Onsager's bound for 180 line charges in a round harmonic trap

180 classical line charges (or point vortices) move in a plane, each of charge q = 1. A pair at distance r has the energy −qq′ ln r, and the trap gives each particle ρ²/2, where ρ is its distance from the centre. A charge 2 of the same sign is fixed at the centre. Enclose the lowest energy E₀.

Bounds are rounded outwards (lower ones down, upper ones up). Gaps come from the printed bounds.

Onsager's idea is to smear each charge over a disc of radius a. By Newton's theorem that can only lower the repulsions, and it adds the self-energy q²(1/8 − ½ ln a). The result is a charged fluid, whose energy is convex in its density, so it can't lie below the fluid's equilibrium.

The fluid. A layer that encloses the charge y balances at ρ² = y, and adds (y/2)(1 − ln y) per unit charge, whose integral is y²(3/8 − ¼ ln y). Here y runs from 2 to 182, so ρ runs from 1.4142 to 13.4907 and the energy is −30673.6862.

Smearing also raises a particle's trap energy by (1/4)qa². The two costs are least at a² = q, when the disc has the fluid's density, and then total q²(3/8 − ½ ln a). So a = 1, and with the unrounded a each particle costs 0.375. Subtracting 67.5000 gives E₀ ≥ −30741.187.

The best of 148 numerical descents gives −30741.187 ≤ E₀ ≤ −30740.561. Its particles lie at these ρ:
fluid | crystal | 2a | median distance to the nearest particle
1.41–13.49 | 180 at 2.28–12.70 | 2.00 | 1.79

Overlapping discs account for 16.3% of the gap (uncertified, from unrounded values): 378 pairs within 2.00, the closest at 1.70. The rest is the smeared crystal's energy above the fluid's. Relative to Σq² = 180, the gap is 0.35%. Other shapes, each at its best size, do no better:
smearing | lower bound | gap
hollow rings | −30749.88 | 5.2%
Gaussian clouds | −30744.67 | 2.3%